What an optimal P, Q and G certificate looks like

Example 1: disilene with the three bonds at Si2 each 8° out of plane, in 6-31G*

Disilene (H₄Si₂, SMILES [SiH2]=[SiH2], with its heavy atoms numbered from the left), with the three bonds at Si2 each 8° out of plane. Its nuclei are fixed at these points, in Å:
Si1 −1.084 0.217 0
Si2 1.077 −0.184 0
H3 −1.883 −0.216 1.154
H4 −1.883 −0.216 −1.154
H5 1.934 −0.017 −1.182
H6 1.934 −0.017 1.182
We keep 12 electrons in 34 localized RHF/6-31G* orbitals, and freeze 20 core electrons. Filled in Hartree–Fock: 1 = σ(Si1–Si2), 2 = π(Si1–Si2), 3 = σ(Si1–H3), 4 = σ(Si1–H4), 5 = σ(Si2–H5), 6 = σ(Si2–H6). Empty: 7 = σ*(Si1–Si2), 8 = π*(Si1–Si2), 9 = σ*(Si1–H3), 10 = σ*(Si1–H4), 11 = σ*(Si2–H5), 12 = σ*(Si2–H6). Outer (empty, and beyond the valence shells): 13–21 = s, px, py, pz, dxy, dyz, dz², dxz, dx²−y² on Si1; 22–30 = s, px, py, pz, dxy, dyz, dz², dxz, dx²−y² on Si2; 31 = s on H3; 32 = s on H4; 33 = s on H5; 34 = s on H6.

H is the Hamiltonian in these orbitals, defined by its integrals rounded to doubles, and E₀ is its lowest singlet energy, in this finite basis and not the continuum. Energies are in millihartree, measured from the Hartree–Fock energy, rounded to −580.07034 hartree. Hartree–Fock means the solution that our iterations reach, which need not be the lowest. Bounds are proved, rounding errors included, and other numbers are only computed. The bounds are rounded outwards, and the windows between them come from the printed numbers. A solve can stop short of its optimum, usually by under 0.1 millihartree, so two solves of the same program can differ slightly.

A lower bound L comes from a semidefinite program that writes H − L as a sum of squares, plus terms that vanish at this electron number and spin. The P, Q and G conditions supply the squares O†O in which O is a sum of terms a_p a_q (P), of terms a†_p a†_q (Q), or of terms a†_p a_q and a constant (G).

An upper bound comes from a trial state, for which we try two or more choices of orbitals and starting point, suggested by a rough solve of a larger program that also has squares of cubic operators, and keep the most promising. Apart from the bound, we compute the state's second-order perturbation correction, from a random sample of its terms if there are too many to sum.

A selected-CI trial state of about 1.9 million determinants in natural orbitals gives E₀ ≤ −208.2, and second-order perturbation theory would lower its energy by 4.1. P, Q and G give E₀ ≥ −273.5, so the window between the bounds is 65.3 wide.

Each condition splits into blocks by the spin of O. Singlet P has the terms b(p,q) = (a_p↑ a_q↓ + a_q↑ a_p↓)/√2 and b(p,p) = a_p↑ a_p↓, and singlet Q has their adjoints. Singlet G has e(p,q) = (a†_p↑ a_q↑ + a†_p↓ a_q↓)/√2. For a triplet block we show one spin component, which carries the weight of all three. Every term of G has its Hartree–Fock mean subtracted. A block's weight is the sum of its squared coefficients, its rank counts its orthogonal squares that weigh over 1 millihartree, and its slack is the mean of its squares in the trial state. The slacks add up to the window, apart from rounding. A spin multiplet of squares counts once in the rank, and in full in the weight.
block | rank | weight | slack
singlet P | 409 | 29000 | 11.43
triplet P | 337 | 49000 | 8.47
singlet Q | 8 | 980 | 3.69
triplet Q | 0 | under 1 | 0.00
singlet G | 161 | 26000 | 30.23
triplet G | 97 | 15000 | 11.39

Let Z be a block's Gram matrix, so that its squares sum to Σ Z_AB A†B over its terms A and B. A term's weight is Z_AA. Completing the square on A splits off Z_AA O†O, with O = Σ_B (Z_AB/Z_AA) B. The bound is tight only if O nearly annihilates the ground state. If Hartree–Fock dominates that state, O is built mostly of terms that annihilate Hartree–Fock, and uses the other terms X to cancel what correlation leaves. If X is nearly orthogonal to the rest of those, its best coefficient is about −Σ_B c_B ⟨X†B⟩/⟨X†X⟩, where the c_B are the coefficients of the terms that annihilate Hartree–Fock. Below, means are in the trial state, in thousandths.

Singlet P. Here are some of its heaviest terms.
term | orbitals | weight
b(32,4) | outer s(H4) and σ(Si1–H4) | 360
b(34,6) | outer s(H6) and σ(Si2–H6) | 350
b(31,31) | outer s(H3) | 340
b(33,33) | outer s(H5) | 340
b(33,11) | outer s(H5) and σ*(Si2–H5) | 290
b(31,9) | outer s(H3) and σ*(Si1–H3) | 290
b(27,27) | outer dyz(Si2) | 210
b(12,6) | σ*(Si2–H6) and σ(Si2–H6) | 200

Complete the square on b(32,4). The largest term of O that doesn't annihilate Hartree–Fock is X = b(4,4), for σ(Si1–H4), with ⟨X†X⟩ = 973. The largest that do are these.
term B | orbitals | coefficient | ⟨B†B⟩ | ⟨X†B⟩
b(32,4) | outer s(H4) and σ(Si1–H4) | 1.00 | 0.58 | −7
b(10,4) | σ*(Si1–H4) and σ(Si1–H4) | 0.63 | 5.1 | 17
b(32,10) | outer s(H4) and σ*(Si1–H4) | −0.50 | 0.23 | −12
b(10,10) | σ*(Si1–H4) | −0.42 | 8.4 | −84
b(32,32) | outer s(H4) | −0.39 | 0.58 | −23
b(20,4) | outer dxz(Si1) and σ(Si1–H4) | 0.27 | 2.4 | −9
b(20,10) | outer dxz(Si1) and σ*(Si1–H4) | −0.22 | 0.47 | −9
b(19,4) | outer dz²(Si1) and σ(Si1–H4) | 0.18 | 2.5 | −5
These suggest −(−1.00·7 + 0.63·17 + 0.50·12 + 0.42·84 + 0.39·23 − 0.27·9 + 0.22·9 − 0.18·5)/973 = −0.054 for the coefficient of X, and the certificate has −0.059.
With only the terms that annihilate Hartree–Fock, ⟨O†O⟩ would be 3.0. With all its terms it is 0.29.

Complete the square on b(31,31). The largest term of O that doesn't annihilate Hartree–Fock is X = b(3,3), for σ(Si1–H3), with ⟨X†X⟩ = 973. The largest that do are these.
term B | orbitals | coefficient | ⟨B†B⟩ | ⟨X†B⟩
b(31,31) | outer s(H3) | 1.00 | 0.58 | −23
b(31,9) | outer s(H3) and σ*(Si1–H3) | 0.58 | 0.23 | −12
b(31,3) | outer s(H3) and σ(Si1–H3) | −0.41 | 0.58 | −7
b(9,9) | σ*(Si1–H3) | 0.38 | 8.4 | −84
b(9,3) | σ*(Si1–H3) and σ(Si1–H3) | −0.36 | 5.1 | 17
b(20,9) | outer dxz(Si1) and σ*(Si1–H3) | −0.16 | 0.47 | 9
b(20,3) | outer dxz(Si1) and σ(Si1–H3) | 0.13 | 2.4 | 9
b(19,9) | outer dz²(Si1) and σ*(Si1–H3) | 0.11 | 0.34 | −7
These suggest −(−1.00·23 − 0.58·12 + 0.41·7 − 0.38·84 − 0.36·17 − 0.16·9 + 0.13·9 − 0.11·7)/973 = 0.068 for the coefficient of X, and the certificate has 0.083.
With only the terms that annihilate Hartree–Fock, ⟨O†O⟩ would be 5.1. With all its terms it is 0.32.

Triplet P. Here are some of its heaviest terms.
term | orbitals | weight
a32↑ a4↑ | outer s(H4) and σ(Si1–H4) | 1200
a34↑ a6↑ | outer s(H6) and σ(Si2–H6) | 1200
a30↑ a26↑ | outer dx²−y²(Si2) and outer dxy(Si2) | 490
a21↑ a17↑ | outer dx²−y²(Si1) and outer dxy(Si1) | 480
a29↑ a5↑ | outer dxz(Si2) and σ(Si2–H5) | 380
a10↑ a4↑ | σ*(Si1–H4) and σ(Si1–H4) | 360
a30↑ a1↑ | outer dx²−y²(Si2) and σ(Si1–Si2) | 360
a21↑ a1↑ | outer dx²−y²(Si1) and σ(Si1–Si2) | 360

Complete the square on a32↑ a4↑. Its largest terms are these.
term B | orbitals | coefficient | ⟨B†B⟩
a32↑ a4↑ | outer s(H4) and σ(Si1–H4) | 1.00 | 0.17
a10↑ a4↑ | σ*(Si1–H4) and σ(Si1–H4) | 0.26 | 3.9
a32↑ a10↑ | outer s(H4) and σ*(Si1–H4) | −0.21 | 0.014
a32↑ a3↑ | outer s(H4) and σ(Si1–H3) | −0.09 | 1.3
a32↑ a1↑ | outer s(H4) and σ(Si1–Si2) | −0.06 | 1.3
a32↑ a13↑ | outer s(H4) and outer s(Si1) | −0.04 | 0.0057
With only the terms that annihilate Hartree–Fock, ⟨O†O⟩ would be 0.04. With all its terms it is 0.04.

Complete the square on a21↑ a17↑. The largest term of O that doesn't annihilate Hartree–Fock is X = a2↑ a1↑, for π(Si1–Si2) and σ(Si1–Si2), with ⟨X†X⟩ = 890. The largest that do are these.
term B | orbitals | coefficient | ⟨B†B⟩ | ⟨X†B⟩
a21↑ a17↑ | outer dx²−y²(Si1) and outer dxy(Si1) | 1.00 | 0.18 | 8
a20↑ a18↑ | outer dxz(Si1) and outer dyz(Si1) | 0.29 | 0.033 | 4
a15↑ a7↑ | outer py(Si1) and σ*(Si1–Si2) | 0.13 | 0.044 | 3
a15↑ a14↑ | outer py(Si1) and outer px(Si1) | −0.12 | 0.057 | −5
a17↑ a7↑ | outer dxy(Si1) and σ*(Si1–Si2) | 0.11 | 0.11 | −1
a21↑ a7↑ | outer dx²−y²(Si1) and σ*(Si1–Si2) | 0.10 | 0.062 | 2
These suggest −(1.00·8 + 0.29·4 + 0.13·3 + 0.12·5 − 0.11·1 + 0.10·2)/890 = −0.012 for the coefficient of X, and the certificate has −0.016.
With only the terms that annihilate Hartree–Fock, ⟨O†O⟩ would be 0.37. With all its terms it is 0.05.

Singlet Q. Here are some of its heaviest terms.
term | orbitals | weight
b(4,4)† | σ(Si1–H4) | 190
b(5,5)† | σ(Si2–H5) | 190
b(1,1)† | σ(Si1–Si2) | 97
b(2,1)† | π(Si1–Si2) and σ(Si1–Si2) | 26
b(2,2)† | π(Si1–Si2) | 13

Complete the square on b(4,4)†. The largest term of O that doesn't annihilate Hartree–Fock is X = b(10,10)†, for σ*(Si1–H4), with ⟨X†X⟩ = 982. The largest that do are these.
term B | orbitals | coefficient | ⟨B†B⟩ | ⟨X†B⟩
b(4,4)† | σ(Si1–H4) | 1.00 | 12.4 | −84
b(10,4)† | σ*(Si1–H4) and σ(Si1–H4) | −0.13 | 11.1 | −16
b(4,2)† | σ(Si1–H4) and π(Si1–Si2) | 0.09 | 4.0 | 4
b(4,1)† | σ(Si1–H4) and σ(Si1–Si2) | 0.07 | 2.0 | 10
b(10,1)† | σ*(Si1–H4) and σ(Si1–Si2) | 0.04 | 24.9 | 0
b(1,1)† | σ(Si1–Si2) | 0.04 | 10.5 | −13
b(8,4)† | π*(Si1–Si2) and σ(Si1–H4) | −0.04 | 17.7 | 0
b(12,4)† | σ*(Si2–H6) and σ(Si1–H4) | 0.04 | 19.4 | 1
These suggest −(−1.00·84 + 0.13·16 + 0.09·4 + 0.07·10 − 0.04·13 + 0.04·1)/982 = 0.083 for the coefficient of X, and the certificate has 0.105.
With only the terms that annihilate Hartree–Fock, ⟨O†O⟩ would be 12.8. With all its terms it is 3.4.

Singlet G. Here are some of its heaviest terms.
term | orbitals | weight
e(4,32) | outer s(H4) → σ(Si1–H4) | 440
e(5,5) | σ(Si2–H5) | 290
e(6,6) | σ(Si2–H6) | 280
e(6,12) | σ*(Si2–H6) → σ(Si2–H6) | 280
e(3,3) | σ(Si1–H3) | 270
e(1,7) | σ*(Si1–Si2) → σ(Si1–Si2) | 260
e(1,30) | outer dx²−y²(Si2) → σ(Si1–Si2) | 230
e(5,29) | outer dxz(Si2) → σ(Si2–H5) | 230

Complete the square on e(4,32). The largest term of O that doesn't annihilate Hartree–Fock is X = e(32,4), for σ(Si1–H4) → outer s(H4), with ⟨X†X⟩ = 981. The largest that do are these.
term B | orbitals | coefficient | ⟨B†B⟩ | ⟨X†B⟩
e(4,32) | outer s(H4) → σ(Si1–H4) | 1.00 | 1.4 | −23
e(10,32) | outer s(H4) → σ*(Si1–H4) | −0.24 | 1.4 | 0
e(4,20) | outer dxz(Si1) → σ(Si1–H4) | −0.21 | 1.3 | 7
e(4,19) | outer dz²(Si1) → σ(Si1–H4) | −0.17 | 1.4 | 4
e(4,4) | σ(Si1–H4) | −0.14 | 31.8 | 6
e(4,10) | σ*(Si1–H4) → σ(Si1–H4) | 0.14 | 10.1 | −9
These suggest −(−1.00·23 − 0.21·7 − 0.17·4 − 0.14·6 − 0.14·9)/981 = 0.028 for the coefficient of X, and the certificate has 0.036.
With only the terms that annihilate Hartree–Fock, ⟨O†O⟩ would be 3.3. With all its terms it is 0.33.

Complete the square on e(3,3). The largest term of O that doesn't annihilate Hartree–Fock is X = e(8,2), for π(Si1–Si2) → π*(Si1–Si2), with ⟨X†X⟩ = 911. The largest that do are these.
term B | orbitals | coefficient | ⟨B†B⟩ | ⟨X†B⟩
e(3,3) | σ(Si1–H3) | 1.00 | 31.8 | 0
e(9,9) | σ*(Si1–H3) | 0.68 | 21.7 | −1
e(31,31) | outer s(H3) | 0.62 | 1.9 | 0
e(5,5) | σ(Si2–H5) | −0.44 | 31.5 | 0
e(6,6) | σ(Si2–H6) | −0.39 | 31.5 | 0
e(11,11) | σ*(Si2–H5) | −0.36 | 21.5 | 0
e(29,29) | outer dxz(Si2) | −0.35 | 3.0 | 0
These suggest −(−0.68·1)/911 = 0.001 for the coefficient of X, and the certificate has 0.148.
With only the terms that annihilate Hartree–Fock, ⟨O†O⟩ would be 33.9. With all its terms it is 8.7.

Triplet G. Here are some of its heaviest terms.
term | orbitals | weight
a†4↓ a32↑ | outer s(H4) → σ(Si1–H4) | 770
a†6↓ a34↑ | outer s(H6) → σ(Si2–H6) | 760
a†6↓ a12↑ | σ*(Si2–H6) → σ(Si2–H6) | 290
a†4↓ a10↑ | σ*(Si1–H4) → σ(Si1–H4) | 280
a†6↓ a29↑ | outer dxz(Si2) → σ(Si2–H6) | 180
a†4↓ a20↑ | outer dxz(Si1) → σ(Si1–H4) | 160
a†1↓ a30↑ | outer dx²−y²(Si2) → σ(Si1–Si2) | 160
a†1↓ a21↑ | outer dx²−y²(Si1) → σ(Si1–Si2) | 150

Complete the square on a†4↓ a32↑. The largest term of O that doesn't annihilate Hartree–Fock is X = a†10↓ a4↑, for σ(Si1–H4) → σ*(Si1–H4), with ⟨X†X⟩ = 976. The largest that do are these.
term B | orbitals | coefficient | ⟨B†B⟩ | ⟨X†B⟩
a†4↓ a32↑ | outer s(H4) → σ(Si1–H4) | 1.00 | 0.97 | 9
a†4↓ a10↑ | σ*(Si1–H4) → σ(Si1–H4) | 0.41 | 8.9 | 84
a†32↓ a32↑ | outer s(H4) | −0.15 | 0.77 | 0
a†4↓ a20↑ | outer dxz(Si1) → σ(Si1–H4) | 0.12 | 0.52 | 7
a†4↓ a4↑ | σ(Si1–H4) | 0.07 | 7.1 | −12
a†4↓ a19↑ | outer dz²(Si1) → σ(Si1–H4) | 0.07 | 0.48 | 5
a†10↓ a32↑ | outer s(H4) → σ*(Si1–H4) | −0.07 | 1.2 | −5
These suggest −(1.00·9 + 0.41·84 + 0.12·7 − 0.07·12 + 0.07·5 + 0.07·5)/976 = −0.045 for the coefficient of X, and the certificate has −0.048.
With only the terms that annihilate Hartree–Fock, ⟨O†O⟩ would be 3.0. With all its terms it is 0.16.

Complete the square on a†4↓ a20↑. The largest term of O that doesn't annihilate Hartree–Fock is X = a†10↓ a4↑, for σ(Si1–H4) → σ*(Si1–H4), with ⟨X†X⟩ = 976. The largest that do are these.
term B | orbitals | coefficient | ⟨B†B⟩ | ⟨X†B⟩
a†4↓ a20↑ | outer dxz(Si1) → σ(Si1–H4) | 1.00 | 0.52 | 7
a†4↓ a10↑ | σ*(Si1–H4) → σ(Si1–H4) | 0.96 | 8.9 | 84
a†4↓ a32↑ | outer s(H4) → σ(Si1–H4) | 0.55 | 0.97 | 9
a†4↓ a19↑ | outer dz²(Si1) → σ(Si1–H4) | 0.49 | 0.48 | 5
a†4↓ a18↑ | outer dyz(Si1) → σ(Si1–H4) | 0.40 | 0.48 | 4
a†10↓ a32↑ | outer s(H4) → σ*(Si1–H4) | −0.30 | 1.2 | −5
These suggest −(1.00·7 + 0.96·84 + 0.55·9 + 0.49·5 + 0.40·4 + 0.30·5)/976 = −0.101 for the coefficient of X, and the certificate has −0.114.
With only the terms that annihilate Hartree–Fock, ⟨O†O⟩ would be 12.7. With all its terms it is 1.1.

Example 2: the molecule BH₃OSi (SMILES O=B[SiH3]) with its O–B bond stretched to 1.60 Å, in 6-31G*

The definitions and methods carry over from above, with every symbol now referring to this example.

The molecule BH₃OSi (SMILES O=B[SiH3]), with its O–B bond stretched from 1.19 to 1.60 Å. Its nuclei are fixed at these points, in Å:
O 0 2.331 0
B 0 0.731 0
Si 0 −1.214 0
H4 0.68 −1.771 1.177
H5 −1.36 −1.771 0
H6 0.68 −1.771 −1.177
We keep 16 electrons in 45 localized RHF/6-31G* orbitals, and freeze 14 core electrons. Filled in Hartree–Fock: 1 = s(O), 2 = σ(O–B), 3 = πx(O–B), 4 = πz(O–B), 5 = σ(B–Si), 6 = σ(Si–H4), 7 = σ(Si–H5), 8 = σ(Si–H6). Empty: 9 = σ*(O–B), 10 = πx*(O–B), 11 = πz*(O–B), 12 = σ*(B–Si), 13 = σ*(Si–H4), 14 = σ*(Si–H5), 15 = σ*(Si–H6). Outer (empty, and beyond the valence shells): 16–24 = s, px, py, pz, dxy, dyz, dz², dxz, dx²−y² on O; 25–33 = s, px, py, pz, dxy, dyz, dz², dxz, dx²−y² on B; 34–42 = s, px, py, pz, dxy, dyz, dz², dxz, dx²−y² on Si; 43 = s on H4; 44 = s on H5; 45 = s on H6.

Energies are in millihartree, measured from the Hartree–Fock energy, rounded to −390.08694 hartree.

A selected-CI trial state of about 1 million determinants in localized orbitals gives E₀ ≤ −402.7, and second-order perturbation theory would lower its energy by 10.5. P, Q and G give E₀ ≥ −524.3, so the window between the bounds is 121.6 wide.

block | rank | weight | slack
singlet P | 682 | 51000 | 20.03
triplet P | 561 | 100000 | 14.77
singlet Q | 18 | 1600 | 6.72
triplet Q | 1 | 14 | 0.04
singlet G | 269 | 58000 | 59.44
triplet G | 166 | 28000 | 20.58

Singlet P. Here are some of its heaviest terms.
term | orbitals | weight
b(44,7) | outer s(H5) and σ(Si–H5) | 360
b(24,24) | outer dx²−y²(O) | 360
b(45,45) | outer s(H6) | 350
b(22,22) | outer dz²(O) | 320
b(32,32) | outer dxz(B) | 320
b(31,31) | outer dz²(B) | 310
b(33,33) | outer dx²−y²(B) | 310
b(23,23) | outer dxz(O) | 300

Complete the square on b(44,7). The largest term of O that doesn't annihilate Hartree–Fock is X = b(7,7), for σ(Si–H5), with ⟨X†X⟩ = 980. The largest that do are these.
term B | orbitals | coefficient | ⟨B†B⟩ | ⟨X†B⟩
b(44,7) | outer s(H5) and σ(Si–H5) | 1.00 | 0.30 | −5
b(14,7) | σ*(Si–H5) and σ(Si–H5) | 0.59 | 3.4 | 11
b(44,14) | outer s(H5) and σ*(Si–H5) | −0.51 | 0.19 | −12
b(14,14) | σ*(Si–H5) | −0.41 | 7.7 | −83
b(44,44) | outer s(H5) | −0.38 | 0.65 | −25
b(42,7) | outer dx²−y²(Si) and σ(Si–H5) | 0.24 | 1.5 | −7
b(38,7) | outer dxy(Si) and σ(Si–H5) | 0.20 | 1.9 | −3
b(42,14) | outer dx²−y²(Si) and σ*(Si–H5) | −0.19 | 0.30 | −11
These suggest −(−1.00·5 + 0.59·11 + 0.51·12 + 0.41·83 + 0.38·25 − 0.24·7 − 0.20·3 + 0.19·11)/980 = −0.052 for the coefficient of X, and the certificate has −0.055.
With only the terms that annihilate Hartree–Fock, ⟨O†O⟩ would be 2.6. With all its terms it is 0.19.

Complete the square on b(33,33). The largest term of O that doesn't annihilate Hartree–Fock is X = b(5,5), for σ(B–Si), with ⟨X†X⟩ = 967. The largest that do are these.
term B | orbitals | coefficient | ⟨B†B⟩ | ⟨X†B⟩
b(33,33) | outer dx²−y²(B) | 1.00 | 0.16 | −11
b(29,29) | outer dxy(B) | 0.47 | 0.24 | −13
b(32,32) | outer dxz(B) | 0.30 | 0.056 | −5
b(30,30) | outer dyz(B) | 0.24 | 0.24 | −13
b(10,10) | πx*(O–B) | 0.18 | 18.0 | −36
b(26,10) | outer px(B) and πx*(O–B) | 0.16 | 0.38 | −8
b(9,9) | σ*(O–B) | 0.15 | 9.4 | −12
b(31,31) | outer dz²(B) | 0.14 | 0.074 | −7
These suggest −(−1.00·11 − 0.47·13 − 0.30·5 − 0.24·13 − 0.18·36 − 0.16·8 − 0.15·12 − 0.14·7)/967 = 0.033 for the coefficient of X, and the certificate has 0.077.
With only the terms that annihilate Hartree–Fock, ⟨O†O⟩ would be 4.3. With all its terms it is 1.2.

Triplet P. Here are some of its heaviest terms.
term | orbitals | weight
a44↑ a7↑ | outer s(H5) and σ(Si–H5) | 1200
a22↑ a4↑ | outer dz²(O) and πz(O–B) | 1100
a32↑ a31↑ | outer dxz(B) and outer dz²(B) | 1100
a24↑ a20↑ | outer dx²−y²(O) and outer dxy(O) | 1100
a23↑ a4↑ | outer dxz(O) and πz(O–B) | 1000
a24↑ a3↑ | outer dx²−y²(O) and πx(O–B) | 1000
a21↑ a4↑ | outer dyz(O) and πz(O–B) | 990
a33↑ a5↑ | outer dx²−y²(B) and σ(B–Si) | 910

Complete the square on a44↑ a7↑. Its largest terms are these.
term B | orbitals | coefficient | ⟨B†B⟩
a44↑ a7↑ | outer s(H5) and σ(Si–H5) | 1.00 | 0.067
a14↑ a7↑ | σ*(Si–H5) and σ(Si–H5) | 0.26 | 2.6
a44↑ a14↑ | outer s(H5) and σ*(Si–H5) | −0.21 | 0.0065
a44↑ a8↑ | outer s(H5) and σ(Si–H6) | −0.07 | 1.1
a44↑ a6↑ | outer s(H5) and σ(Si–H4) | −0.07 | 1.1
a44↑ a3↑ | outer s(H5) and πx(O–B) | 0.07 | 1.1
a44↑ a5↑ | outer s(H5) and σ(B–Si) | −0.06 | 1.1
a44↑ a34↑ | outer s(H5) and outer s(Si) | −0.05 | 0.0025
With only the terms that annihilate Hartree–Fock, ⟨O†O⟩ would be 0.03. With all its terms it is 0.03.

Complete the square on a33↑ a5↑. Its largest terms are these.
term B | orbitals | coefficient | ⟨B†B⟩
a33↑ a5↑ | outer dx²−y²(B) and σ(B–Si) | 1.00 | 0.50
a31↑ a5↑ | outer dz²(B) and σ(B–Si) | 0.26 | 0.46
a33↑ a2↑ | outer dx²−y²(B) and σ(O–B) | −0.18 | 0.79
a42↑ a5↑ | outer dx²−y²(Si) and σ(B–Si) | −0.17 | 0.99
a12↑ a5↑ | σ*(B–Si) and σ(B–Si) | −0.17 | 3.4
a27↑ a5↑ | outer py(B) and σ(B–Si) | −0.17 | 1.0
With only the terms that annihilate Hartree–Fock, ⟨O†O⟩ would be 0.22. With all its terms it is 0.21.

Singlet Q. Here are some of its heaviest terms.
term | orbitals | weight
b(8,8)† | σ(Si–H6) | 210
b(1,1)† | s(O) | 200
b(5,5)† | σ(B–Si) | 120
b(3,1)† | πx(O–B) and s(O) | 79
b(2,2)† | σ(O–B) | 74
b(3,3)† | πx(O–B) | 69
b(2,1)† | σ(O–B) and s(O) | 44
b(4,3)† | πz(O–B) and πx(O–B) | 36

Complete the square on b(8,8)†. The largest term of O that doesn't annihilate Hartree–Fock is X = b(15,15)†, for σ*(Si–H6), with ⟨X†X⟩ = 986. The largest that do are these.
term B | orbitals | coefficient | ⟨B†B⟩ | ⟨X†B⟩
b(8,8)† | σ(Si–H6) | 1.00 | 11.4 | −83
b(15,8)† | σ*(Si–H6) and σ(Si–H6) | −0.11 | 7.8 | −10
b(11,8)† | πz*(O–B) and σ(Si–H6) | −0.06 | 14.8 | 0
b(8,4)† | σ(Si–H6) and πz(O–B) | 0.05 | 0.79 | −4
b(15,5)† | σ*(Si–H6) and σ(B–Si) | 0.04 | 22.9 | 1
b(7,7)† | σ(Si–H5) | 0.04 | 11.5 | −9
b(6,6)† | σ(Si–H4) | 0.04 | 11.4 | −9
b(15,6)† | σ*(Si–H6) and σ(Si–H4) | 0.04 | 15.1 | 0
These suggest −(−1.00·83 + 0.11·10 − 0.05·4 + 0.04·1 − 0.04·9 − 0.04·9)/986 = 0.084 for the coefficient of X, and the certificate has 0.104.
With only the terms that annihilate Hartree–Fock, ⟨O†O⟩ would be 11.9. With all its terms it is 3.7.

Triplet Q. Here are some of its heaviest terms.
term | orbitals | weight
a†4↑ a†3↑ | πz(O–B) and πx(O–B) | 14

Singlet G. Here are some of its heaviest terms.
term | orbitals | weight
e(1,16) | outer s(O) → s(O) | 700
e(4,22) | outer dz²(O) → πz(O–B) | 650
e(3,17) | outer px(O) → πx(O–B) | 590
e(3,23) | outer dxz(O) → πx(O–B) | 570
e(3,24) | outer dx²−y²(O) → πx(O–B) | 560
e(2,24) | outer dx²−y²(O) → σ(O–B) | 500
e(1,18) | outer py(O) → s(O) | 500
e(2,9) | σ*(O–B) → σ(O–B) | 490

Complete the square on e(1,16). The largest term of O that doesn't annihilate Hartree–Fock is X = e(17,3), for πx(O–B) → outer px(O), with ⟨X†X⟩ = 944. The largest that do are these.
term B | orbitals | coefficient | ⟨B†B⟩ | ⟨X†B⟩
e(1,16) | outer s(O) → s(O) | 1.00 | 4.6 | −28
e(3,17) | outer px(O) → πx(O–B) | 0.56 | 7.5 | −29
e(4,19) | outer pz(O) → πz(O–B) | 0.56 | 7.5 | −35
e(1,18) | outer py(O) → s(O) | 0.43 | 2.5 | −21
e(2,18) | outer py(O) → σ(O–B) | −0.33 | 2.7 | 21
e(2,9) | σ*(O–B) → σ(O–B) | −0.25 | 33.9 | 30
e(9,18) | outer py(O) → σ*(O–B) | −0.24 | 3.7 | 2
These suggest −(−1.00·28 − 0.56·29 − 0.56·35 − 0.43·21 − 0.33·21 − 0.25·30 − 0.24·2)/944 = 0.093 for the coefficient of X, and the certificate has 0.121.
With only the terms that annihilate Hartree–Fock, ⟨O†O⟩ would be 76.4. With all its terms it is 3.2.

Complete the square on e(3,24). The largest term of O that doesn't annihilate Hartree–Fock is X = e(23,4), for πz(O–B) → outer dxz(O), with ⟨X†X⟩ = 942. The largest that do are these.
term B | orbitals | coefficient | ⟨B†B⟩ | ⟨X†B⟩
e(3,24) | outer dx²−y²(O) → πx(O–B) | 1.00 | 1.7 | −17
e(2,20) | outer dxy(O) → σ(O–B) | −0.75 | 1.2 | 14
e(4,23) | outer dxz(O) → πz(O–B) | 0.74 | 1.7 | −14
e(1,20) | outer dxy(O) → s(O) | 0.60 | 0.58 | −9
e(1,3) | πx(O–B) → s(O) | 0.33 | 13.3 | −2
e(1,17) | outer px(O) → s(O) | −0.30 | 0.34 | 4
e(9,20) | outer dxy(O) → σ*(O–B) | −0.28 | 2.1 | 1
e(3,22) | outer dz²(O) → πx(O–B) | −0.28 | 0.71 | 16
These suggest −(−1.00·17 − 0.75·14 − 0.74·14 − 0.60·9 − 0.33·2 − 0.30·4 − 0.28·1 − 0.28·16)/942 = 0.053 for the coefficient of X, and the certificate has 0.076.
With only the terms that annihilate Hartree–Fock, ⟨O†O⟩ would be 16.4. With all its terms it is 2.8.

Triplet G. Here are some of its heaviest terms.
term | orbitals | weight
a†7↓ a44↑ | outer s(H5) → σ(Si–H5) | 790
a†4↓ a22↑ | outer dz²(O) → πz(O–B) | 450
a†5↓ a33↑ | outer dx²−y²(B) → σ(B–Si) | 420
a†4↓ a23↑ | outer dxz(O) → πz(O–B) | 390
a†4↓ a21↑ | outer dyz(O) → πz(O–B) | 370
a†3↓ a24↑ | outer dx²−y²(O) → πx(O–B) | 360
a†1↓ a24↑ | outer dx²−y²(O) → s(O) | 330
a†5↓ a29↑ | outer dxy(B) → σ(B–Si) | 320

Complete the square on a†7↓ a44↑. The largest term of O that doesn't annihilate Hartree–Fock is X = a†14↓ a7↑, for σ(Si–H5) → σ*(Si–H5), with ⟨X†X⟩ = 981. The largest that do are these.
term B | orbitals | coefficient | ⟨B†B⟩ | ⟨X†B⟩
a†7↓ a44↑ | outer s(H5) → σ(Si–H5) | 1.00 | 1.0 | 9
a†7↓ a14↑ | σ*(Si–H5) → σ(Si–H5) | 0.38 | 8.0 | 83
a†44↓ a44↑ | outer s(H5) | −0.15 | 0.53 | 0
a†7↓ a38↑ | outer dxy(Si) → σ(Si–H5) | 0.09 | 0.48 | 4
a†7↓ a42↑ | outer dx²−y²(Si) → σ(Si–H5) | 0.08 | 0.44 | 8
a†14↓ a44↑ | outer s(H5) → σ*(Si–H5) | −0.07 | 1.1 | −4
a†14↓ a42↑ | outer dx²−y²(Si) → σ*(Si–H5) | −0.07 | 1.5 | −5
a†7↓ a7↑ | σ(Si–H5) | 0.06 | 4.1 | −8
These suggest −(1.00·9 + 0.38·83 + 0.09·4 + 0.08·8 + 0.07·4 + 0.07·5 − 0.06·8)/981 = −0.042 for the coefficient of X, and the certificate has −0.046.
With only the terms that annihilate Hartree–Fock, ⟨O†O⟩ would be 2.8. With all its terms it is 0.14.

Complete the square on a†3↓ a24↑. The largest term of O that doesn't annihilate Hartree–Fock is X = a†10↓ a1↑, for s(O) → πx*(O–B), with ⟨X†X⟩ = 937. The largest that do are these.
term B | orbitals | coefficient | ⟨B†B⟩ | ⟨X†B⟩
a†3↓ a24↑ | outer dx²−y²(O) → πx(O–B) | 1.00 | 0.46 | 4
a†4↓ a23↑ | outer dxz(O) → πz(O–B) | 0.85 | 0.50 | 6
a†2↓ a20↑ | outer dxy(O) → σ(O–B) | −0.77 | 0.32 | −3
a†1↓ a20↑ | outer dxy(O) → s(O) | 0.58 | 0.60 | 9
a†3↓ a22↑ | outer dz²(O) → πx(O–B) | −0.41 | 0.39 | −4
a†1↓ a17↑ | outer px(O) → s(O) | −0.30 | 0.80 | −6
These suggest −(1.00·4 + 0.85·6 + 0.77·3 + 0.58·9 + 0.41·4 + 0.30·6)/937 = −0.021 for the coefficient of X, and the certificate has −0.049.
With only the terms that annihilate Hartree–Fock, ⟨O†O⟩ would be 2.7. With all its terms it is 2.5.